Size consistency of a 2-RDM bound: two Si–C σ bonds of silirane, far from a copy

A. Silirane (C₂H₆Si, SMILES C1C[SiH2]1, with its heavy atoms numbered from the left). Bond lengths in Å: C2–Si, C1–Si 1.88. We keep 4 electrons in 4 delocalized RHF/6-31G orbitals, named by their main parts, and freeze the other 28. Filled in the mean field: 1 = σ(C1–Si) + σ(C2–Si), 2 = σ(C1–Si) − σ(C2–Si). Empty: 3 = σ*(C1–Si) − σ*(C2–Si), 4 = σ*(C1–Si) + σ*(C2–Si).

B is a copy of A, with orbitals 5, 6, 7 and 8.

H = Σ h_pq E_pq + ½ Σ (pq|rs)(E_pq E_rs − δ_qr E_ps), where E_pq = a_p†a_q + b_p†b_q, and a and b annihilate up and down electrons. Our bounds are for this finite model, defined by these rounded integrals, with h_pq = h_qp, (pq|rs) = (qp|rs) = (rs|pq) and all others zero. All energies are in millihartree.
h11 = −1798, h22 = −1479, h33 = −1064, h44 = −1024, h55 = −1798, h66 = −1479, h77 = −1064, h88 = −1024, h14 = 7, h23 = −114, h58 = 7, h67 = −114
(11|11) = 460, (11|22) = 409, (11|33) = 370, (11|44) = 407, (22|22) = 390, (22|33) = 359, (22|44) = 369, (33|33) = 357, (33|44) = 354, (44|44) = 393, (55|55) = 460, (55|66) = 409, (55|77) = 370, (55|88) = 407, (66|66) = 390, (66|77) = 359, (66|88) = 369, (77|77) = 357, (77|88) = 354, (88|88) = 393
(12|12) = 117, (13|13) = 51, (14|14) = 70, (23|23) = 85, (24|24) = 37, (34|34) = 59, (56|56) = 117, (57|57) = 51, (58|58) = 70, (67|67) = 85, (68|68) = 37, (78|78) = 59
(11|14) = 10, (11|23) = 66, (22|14) = 7, (22|23) = 36, (33|14) = 10, (33|23) = 21, (44|14) = −10, (44|23) = 34, (55|58) = 10, (55|67) = 66, (66|58) = 7, (66|67) = 36, (77|58) = 10, (77|67) = 21, (88|58) = −10, (88|67) = 34
(12|13) = 54, (12|24) = 30, (12|34) = 75, (13|24) = 40, (13|34) = 43, (14|23) = 61, (24|34) = 29, (56|57) = 54, (56|68) = 30, (56|78) = 75, (57|68) = 40, (57|78) = 43, (58|67) = 61, (68|78) = 29

A and B are so far apart that they don't interact, but we treat them as one system, with one electron removed, so N = 7. Does the error of a lower bound add over the two, and how cheaply can we bound the energy E of the lowest doublet to within 1, using no density matrix that covers a whole molecule? The variational 2-RDM (two-electron reduced density matrix) lower bound, or bootstrap, is a semidefinite program. Its unknowns are the one- and two-body moments (expectation values), and it minimizes ⟨H⟩ under conditions that the true state meets. The moments that it finds, the minimizer, need not be those of any state. They can be taken real, and averaged over spin rotations, the changes of orbitals' signs that leave H unchanged and a common phase of A's orbitals. For an open shell, averaging over rotations makes the program smaller but the bound weaker. We start with the sum rules ⟨N⟩ = 7, ⟨E_pq N⟩ = 7⟨E_pq⟩ and ⟨S²⟩ = ¾, and with ⟨O†O⟩ ≥ 0 for every O that removes two electrons (the P condition), adds two (Q) or moves one (G). At each step we try further conditions, going on to larger ones, up to a limit, if none gains much. We shortlist them by their results, and from that list keep the cheapest that meets the target, or else the cheapest that gains at least two thirds as much as the best.

For orbital 1, say, α1 = a1†a1, β1 = b1†b1, α1′ = 1 − α1, n1 = E11, m1 = 2 − n1, q1 = n1 − 1, S1 is its spin, and z1, s1 and d1 project on zero, single and double occupation. A configuration lists the number of electrons in each orbital. The upper bound comes from a trial state, here an equal mixture of the two degenerate lowest doublet eigenvectors, at −8261.64. Its main configurations, with their weights rounded down, are 22002100 47.5%, 21002200 47.5%, 20202100 0.55%, 21002020 0.55%, 11112100 0.45%, 21001111 0.45%. Numbers are computed in floating point unless they are called proved. Proved bounds are rounded outwards. Unproved energies and gains can be off by 1 in their last digit, as we round them so that they add up. Working uses the printed numbers, an expectation value given without working uses the unrounded moments, and a 0 may be a small number rounded.

The best way to share the electrons is A with 3 electrons and spin ½, at −3933.55, and B with 4 electrons and spin 0, at −4328.09, or the reverse. On each alone, P, Q and G leave gaps of 2.15 and 0.75, which add up to 2.90. H has no terms that link A and B, so equally good minimizers can differ in the moments that do, and a difference or violation there may cost no energy.

Step 1. P, Q and G give −8304.02, which leaves a gap of 42.38. We show a few of the moments, rounded, in units of 10⁻³. We mostly pick ones that differ a lot from the trial state's, or that a test below depends on.
moment | meaning | trial state | minimizer
n3 | electrons in orbital 3 | 27 | 62
n7 | electrons in orbital 7 | 27 | 62
m1n3 | holes in orbital 1 times electrons in orbital 3 | 16 | 69
m5q6 | holes in orbital 5 times excess electrons in orbital 6 | 3 | 37
q2n3 | excess electrons in orbital 2 times electrons in orbital 3 | −15 | −59
q6n7 | excess electrons in orbital 6 times electrons in orbital 7 | −15 | −59
E32² | a pair from orbital 2 to orbital 3 | −105 | −180
Against the trial state, the minimizer changes the terms of H that move no electrons by −2.3. Among the others, it saves most on moving a pair from orbital 2 to orbital 3 (−6.4), then a pair from orbital 6 to orbital 7 (−6.4), then two electrons from orbital 1 to orbitals 2 and 3 (−5.6).

From the trial state to the minimizer, A's mean number of electrons goes 3.5000 → 3.5000, its variance 0.2500 → 0.0767 and its squared spin 0.3750 → 0.3778. A's energy changes by −21.19, and B's by −21.19.

At each step we separately build a bound on each molecule's own energy, and may reserve a numbered test for one of them, even if other kinds of test promise more. To find the other numbered tests, we scan thousands of simple inequalities at the minimizer, and pick a few that it breaks, favouring short ones with a large estimated gain.

(1) X = q2 + n3 + n4 − m1, the electrons in molecule A less 3, takes integer values, so X² ≥ X.
⟨X⟩ = ⟨q2 + n3 + n4 − m1⟩ = 460 + 62 + 28 − 50 = 500
⟨X²⟩ = ⟨1 + m1 + n3 + n4 + 2 z1 − s2 + 2 d3 + 2 d4 − 2 m1q2 − 2 m1n3 − 2 m1n4 + 2 q2n3 + 2 q2n4 + 2 n3n4⟩ = 1000 + 50 + 62 + 28 + 2(24) − 520 + 2(23) + 2(9) − 2(37) − 2(69) − 2(51) + 2(−59) + 2(−19) + 2(33) = 328
⟨½X(X − 1)⟩ = ½(328) − ½(500) = −86, which is impossible. The trial state gives 0.

(2) An odd number of electrons in orbitals 5, 7 and 8 leaves a net spin. With Y = m5 − 2 q6 − n7 − n8 + 1 and T = S5 + S7 + S8, Y + 2Tz is odd, so its square is at least 1, and averaging over rotations gives 3Y² + 4T² ≥ 3.
⟨Y²⟩ = ⟨5 + 3 m5 − 4 q6 − n7 − n8 + 2 z5 − 4 s6 + 2 d7 + 2 d8 − 4 m5q6 − 2 m5n7 − 2 m5n8 + 4 q6n7 + 4 q6n8 + 2 n7n8⟩ = 5000 + 3(50) − 4(460) − 62 − 28 + 2(24) − 4(520) + 2(23) + 2(9) − 4(37) − 2(69) − 2(51) + 4(−59) + 4(−19) + 2(33) = 618
⟨T²⟩ = ⟨¾ s5 + ¾ s7 + ¾ s8 + 2 S5·S7 + 2 S5·S8 + 2 S7·S8⟩ = ¾(3) + ¾(17) + ¾(10) + 2(1) + 2(−4) + 2(−6) = 4.5
⟨3Y² + 4T² − 3⟩ = 3(618) + 4(4.5) − 3000 = −1128, which is impossible. The trial state gives 95.

(3) Let F be the part of H on molecule A.
Diagonalizing it for each number of electrons and spin that can occur there, and rounding down to eighths, shows that F is at least: (0, 0) 0, (1, ½) −1798.125, (2, 0) −3171.5, (2, 1) −3008, (3, ½) −3933.625, (3, 3/2) −3459.125, (4, 0) −4328.125, (4, 1) −4041.25, (4, 2) −3516, (5, ½) −4060.75, (5, 3/2) −3669, (6, 0) −3444.375, (6, 1) −3336.875, (7, ½) −2360.625, (8, 0) −896.
With X = n1 + n2 + n3 + n4 − 4, it follows that F ≥ L = −4328.125 − 394 X. This is a subsystem constraint.
As plain numbers, the minimizer has ⟨F⟩ = −4152.01 and ⟨X⟩ = −0.5, so ⟨F − L⟩ = −4152.01 + 4328.125 + 394(−0.5) = −20.885, which is impossible. The trial state gives 0.3.

Erdahl's T1 condition is ⟨O†O + OO†⟩ ≥ 0 for any sum O of products of three annihilators. The three-body terms cancel. T2 is like T1, but for products of a creator followed by two annihilators. T2′ extends T2 by letting each of its two squares add its own single annihilators, on any of the same orbitals, to O. Braces limit O to some orbitals. Three sets in braces give the orbitals for each of O's three factors. We can ask that a few orbitals have a positive reduced density matrix, with only the electron numbers and spins that the other orbitals can complete. Its higher moments are new unknowns, shared with any other condition on those orbitals. A triangle inequality says that the probabilities of an occupation pattern on three spin orbitals and of its opposite have a nonnegative sum.
A condition's cost is its number of Lagrange multipliers: one for an equation or inequality, and r(r + 1)/2 for each spin block with r rows, which makes 6304 for P, Q and G. Its least eigenvalue is that of its matrix at the current minimizer, in the moments' units, with a row for each distinct product of operators. Its gain is the rise in the bound when we add it and solve again. A density matrix has a row for each allowed state. Higher moments are chosen to make the least eigenvalue as large as possible, even where kept conditions share them.
We usually include T1 or T2 on one whole molecule, drawn at random. To search for good orbitals for another condition, we estimate the gains of many choices, solve with up to three of the most promising, and list the best. Other candidates may just take the orbitals of a numbered test. In all we solve with 14 conditions, and list 10.
condition | cost | least eigenvalue | gain
(3) alone | 1 | – | 20.79
(2) alone | 1 | – | 15.26
(1) alone | 1 | – | 32.77
density matrices of {1,2,5}, {1,3,6}, {1,6,7} and {2,3,5} | 420 | −1.9 | 10.37
T2 on {2,6}†{1,5}{3,4,7,8} | 664 | −15 | 3.13
T2′ on {2,6}†{1,5}{3,4,8} | 819 | −15 | 2.67
density matrix of {1,2,3,5} | 944 | −0.48 | 10.26
T1 on {2,6}{1,2,7}{3,4,5,6} | 1014 | −20 | 17.41
all triangle inequalities | 1120 | −20 | 19.97
T2 on {1,2,3,4} | 2380 | −10 | 2.51
We keep (1) alone, and the gap falls to 9.61.

Step 2. The unit is now 10⁻⁴.
moment | meaning | trial state | minimizer
z1 | orbital 1 empty | 51 | 86
z5 | orbital 5 empty | 51 | 86
m1q6 | holes in orbital 1 times excess electrons in orbital 6 | 107 | −157
S2·S6 | spin correlation of orbital 2 and orbital 6 | 0 | 120
E41E32 | electrons from orbital 1 to orbital 4 and from orbital 2 to orbital 3 | −993 | −1286

A's mean number of electrons goes 3.5000 → 3.5000, its variance 0.2500 → 0.2500 and its squared spin 0.3750 → 0.3655. A's energy changes by −4.804, and B's by −4.804.

(4) The spin of orbital 4 can couple to orbital 1 only while that holds one electron, and S1·S4 is −¾ in a singlet and ¼ in a triplet. So S1·S4 ≥ −¾ s1.
⟨¾ s1 + S1·S4⟩ = ¾(15) + (−28) = −16.75, which is impossible. The trial state gives 58. Mixing in 16.75/74.75 ≈ 22% of the trial state would repair it, so alone it can close at most that much of the gap.

(5) The spin of orbital 5 can't pair fully with orbitals 6 and 8 at once. They have spin j ≤ 1, and its product with a spin ½ is at least −(j + 1)/2. So S5·(S6 + S8) ≥ −s5.
⟨s5 + S5·S6 + S5·S8⟩ = 15 + (−53) + (−28) = −66, which is impossible. The trial state gives 45.

The Brillouin conditions are ⟨[H, E_pq]⟩ = 0, which holds in any eigenstate.
We solve with 15 conditions, and list 11.
condition | cost | least eigenvalue | gain
(3) alone | 1 | – | 4.33
(4) alone | 1 | – | 0.17
Brillouin conditions | 28 | – | 0.00
(4) for every choice of orbitals | 56 | – | 0.69
density matrix of {5,6,8} | 105 | −3.0 | 1.16
T1 on {5,8}{5,6,7}{6,7,8} | 181 | −66 | 2.82
T1 on {5,6,7,8} | 220 | −66 | 2.97
T2′ on {1,2,4} | 606 | −42 | 0.95
density matrix of {1,2,4,6} | 944 | −0.78 | 1.16
T2′ on {5,6,7}†{5,6}{5,6,7,8} | 1110 | −64 | 2.13
all triangle inequalities | 1120 | −28 | 1.23
We keep (3) alone, and the gap falls to 5.28.

Step 3.
moment | meaning | trial state | minimizer
q6 | excess electrons in orbital 6 | 4772 | 2839
s6 | orbital 6 singly occupied | 4967 | 6929
z5 | orbital 5 empty | 51 | 91
S5·S8 | spin correlation of orbital 5 and orbital 8 | −13 | −28
E41E32 | electrons from orbital 1 to orbital 4 and from orbital 2 to orbital 3 | −993 | −1439

A's mean number of electrons goes 3.5000 → 3.6854, its variance 0.2500 → 0.2156 and its squared spin 0.3750 → 0.2311. A's energy changes by −73.34, and B's by +68.06.

(6) An odd number of electrons in orbital 8 leaves a net spin. With Y = n8 − 1 and T = 2 S5 + S8, Y + 2Tz is odd, so 3Y² + 4T² ≥ 3.
⟨Y²⟩ = ⟨1 − n8 + 2 d8⟩ = 10000 − 204 + 2(40) = 9876
⟨T²⟩ = ⟨3 s5 + ¾ s8 + 4 S5·S8⟩ = 3(16) + ¾(124) + 4(−28) = 29
⟨3Y² + 4T² − 3⟩ = 3(9876) + 4(29) − 30000 = −256, which is impossible. The trial state gives 929.

(7) W = 2 S5·S8 + S5·S6 vanishes unless orbital 5 has an unpaired electron. If only orbital 8 has one too, W ≥ −3/2, and if only 6 has, W ≥ −¾. If both have, W is ¾ in the quartet and −¾ ± ½√3 in the doublets. So, rounding down, W ≥ −(13/8) s5.
⟨(13/8) s5 + 2 S5·S8 + S5·S6⟩ = (13/8)(16) + 2(−28) + (−48) = −78, which is impossible. The trial state gives 91.

We solve with 15 conditions, and list 12.
condition | cost | least eigenvalue | gain
density matrix of {5,8} | 15 | −5.1 | 0.23
Brillouin conditions | 28 | – | 0.00
(6) for every choice of orbitals | 56 | – | 0.28
T2 on {5,6,7}†{5}{6,8} | 99 | −40 | 0.94
density matrix of {5,6,8} | 105 | −3.2 | 1.23
T1 on {1,2,3,4} | 220 | −55 | 0.00
T1 on {5,6,7,8} | 220 | −66 | 3.10
density matrices of {5,6,7}, {5,6,8}, {5,7,8} and {6,7,8} | 420 | −5.1 | 2.40
T2′ on {5,6,8} | 606 | −43 | 0.96
density matrix of {4,5,6,8} | 944 | −0.81 | 1.23
T2′ on {5,7,8}†{5,8}{5,6,7,8} | 1110 | −56 | 2.60
all triangle inequalities | 1120 | −26 | 0.55
We keep T1 on {5,6,7,8}, and the gap falls to 2.18.

Step 4.
moment | meaning | trial state | minimizer
q6 | excess electrons in orbital 6 | 4772 | 3287
s6 | orbital 6 singly occupied | 4967 | 6452
z5 | orbital 5 empty | 51 | 77
m5n8 | holes in orbital 5 times electrons in orbital 8 | 188 | 242
E41E32 | electrons from orbital 1 to orbital 4 and from orbital 2 to orbital 3 | −993 | −1463
Against the trial state, the minimizer changes the terms of H that move no electrons by +20.45. Among the others, it saves most on moving two electrons from orbitals 1 and 2 to orbitals 3 and 4 (−7.77), then a pair from orbital 2 to orbital 3 (−6.88), then a pair from orbital 1 to orbital 4 (−3.60).

A's mean number of electrons goes 3.5000 → 3.6483, its variance 0.2500 → 0.2280 and its squared spin 0.3750 → 0.2592. A's energy changes by −58.753, and B's by +56.577.

(8) An odd number of electrons in molecule B leaves a net spin. With Y = m5 − q6 − n7 − n8 and T = S5 + S6 + S7 + S8, Y + 2Tz is odd, so 3Y² + 4T² ≥ 3.
⟨Y²⟩ = ⟨1 + m5 + n7 + n8 + 2 z5 − s6 + 2 d7 + 2 d8 − 2 m5q6 − 2 m5n7 − 2 m5n8 + 2 q6n7 + 2 q6n8 + 2 n7n8⟩ = 10000 + 200 + 257 + 172 + 2(77) − 6452 + 2(68) + 2(46) − 2(−3) − 2(206) − 2(242) + 2(−167) + 2(−37) + 2(128) = 3517
⟨T²⟩ = ⟨¾ s5 + ¾ s6 + ¾ s7 + ¾ s8 + 2 S5·S6 + 2 S5·S7 + 2 S5·S8 + 2 S6·S7 + 2 S6·S8 + 2 S7·S8⟩ = ¾(45) + ¾(6452) + ¾(120) + ¾(81) + 2(−33) + 2(9) + 2(−20) + 2(−8) + 2(−16) + 2(−42) = 4803.5
⟨3Y² + 4T² − 3⟩ = 3(3517) + 4(4803.5) − 30000 = −235, which is impossible. The trial state gives 0.

(9) This tests the amplitude for moving two electrons from orbitals 5 and 7 to orbitals 6 and 8 with the T2 operators u = b5†a5a8 and v = b6†a5a7, writing (u,v) for ⟨u†v + vu†⟩.
(u,u) = ⟨α5β5′α8 + α5′β5α8′⟩ = ⟨½ m5 − z5 + ⅔ S5·S8⟩ = ½(200) − 77 + ⅔(−20) ≈ 9.7
(v,v) = ⟨α5β6′α7 + α5′β6α7′⟩ = ⟨¼ m5 + ¼ n7 + ¼ m5q6 − ¼ m5n7 − ¼ q6n7 + ⅓ S5·S6 + ⅓ S5·S7 + ⅓ S6·S7⟩ = ¼(200) + ¼(257) + ¼(−3) − ¼(206) − ¼(−167) + ⅓(−33) + ⅓(9) + ⅓(−8) ≈ 93
(u,v) = ⟨−a8†b6†b5a7⟩ = ⟨−⅓ E65E87 − ⅙ E85E67⟩ = −⅓(−171) − ⅙(79) ≈ 44
For O = 2u − v, (O,O) = 4(9.7) + 93 − 4(44) ≈ −44, which is impossible. The trial state gives 73.

We solve with 13 conditions, and list 8.
condition | cost | least eigenvalue | gain
(8) alone | 1 | – | 0.22
(9) with any coefficients | 3 | −9.4 | 0.08
T2 on {5,6}†{5}{7,8} | 46 | −9.4 | 0.08
T1 on {1,4}{1,2,3}{2,3,4} | 181 | −60 | 0.00
T2 on {5,7,8}†{5,8}{6,7,8} | 681 | −20 | 0.61
T1 on {1,2,3,4,8} | 875 | −60 | 0.00
density matrix of {2,5,6,8} | 944 | −0.36 | 0.33
T2′ on {5,7,8}†{5,8}{5,6,7,8} | 1110 | −21 | 0.70
We keep T2 on {5,7,8}†{5,8}{6,7,8}, and the gap falls to 1.57.

Step 5.
moment | meaning | trial state | minimizer
n3 | electrons in orbital 3 | 270 | 484
n4 | electrons in orbital 4 | 154 | 312
S2·S6 | spin correlation of orbital 2 and orbital 6 | 0 | 113
E32² | a pair from orbital 2 to orbital 3 | −1054 | −1625
E41E32 | electrons from orbital 1 to orbital 4 and from orbital 2 to orbital 3 | −993 | −1440

A's mean number of electrons goes 3.5000 → 3.5342, its variance 0.2500 → 0.2488 and its squared spin 0.3750 → 0.3474. A's energy changes by −13.77, and B's by +12.20.

We solve with 20 conditions, and list 12.
condition | cost | least eigenvalue | gain
T2′ on {1,2} | 81 | −19 | 0.00
T1 on {1,2,3,4} | 220 | −65 | 0.00
density matrices of {1,2,3}, {1,2,4}, {1,2,8} and {2,3,4} | 420 | −4.3 | 0.00
T1 on {1,2,3,4,8} | 875 | −65 | 0.00
density matrix of {1,2,4,8} | 944 | −0.67 | 0.00
T2′ on {1,2,4}†{2,3}{1,3,4} | 981 | −49 | 0.00
all triangle inequalities | 1120 | −19 | 0.00
T2 on {1,2,3,4} | 2380 | −67 | 0.00
T2′ on {1,2,3,4}†{1,3,4}{1,2,3,4} | 2646 | −86 | 0.00
T1 on {1,2,3,4,5,8} | 2695 | −65 | 0.00
T2′ on {5,6,7,8} | 2928 | −24 | 0.99
T1 on {1,2,3,4,5,7,8} | 6958 | −65 | 0.00
We keep T2′ on {5,6,7,8}, and the gap falls to 0.58.

In place of our additions, the density matrices of {1,2,3,4} and {5,6,7,8} would treat each molecule exactly, cost 1888 and leave 0.00. Since H conserves A's number of electrons, we could also fix it with further sum rules, and take the least of the bounds for all possible numbers. For those nearest the trial state's, P, Q and G alone then give −7234.32 for 2, −8264.89 for 3, −8264.89 for 4 and −7234.32 for 5.

Our five additions cost 3831, and meet the target. Leaving out each addition in turn would lose 2.35, 4.60, 0.10, 0.00 and 0.99. So T2 on {5,7,8}†{5,8}{6,7,8}, the costliest that the target can spare, could now be dropped, which would save 681 and leave a gap of 0.58. For comparison, P, Q and G would leave 9.23 with all of T1 at a cost of 15792, or 30.24 with all of T2′ at a cost of 164856.

For the member of the multiplet with Sz = S, which S₊ annihilates, instead of the average over rotations, P, Q and G alone would cost 18200 and leave an energy gap of 24.28.

For the conditions that we kept, the Lagrange multipliers write H as a constant plus terms with nonnegative expectation values (a sum-of-squares certificate, too long to print). Rounding them and the trial state, checking in exact arithmetic and rounding the result outwards proves −8262.23 ≤ E ≤ −8261.64.
Evaluating the certificate in the trial state shows where the remaining gap is, rounded so as to add up: 0.04 in G, 0.31 in (3), 0.07 in T1 on {5,6,7,8} and 0.16 in T2′ on {5,6,7,8}. The other conditions have under 0.01 each.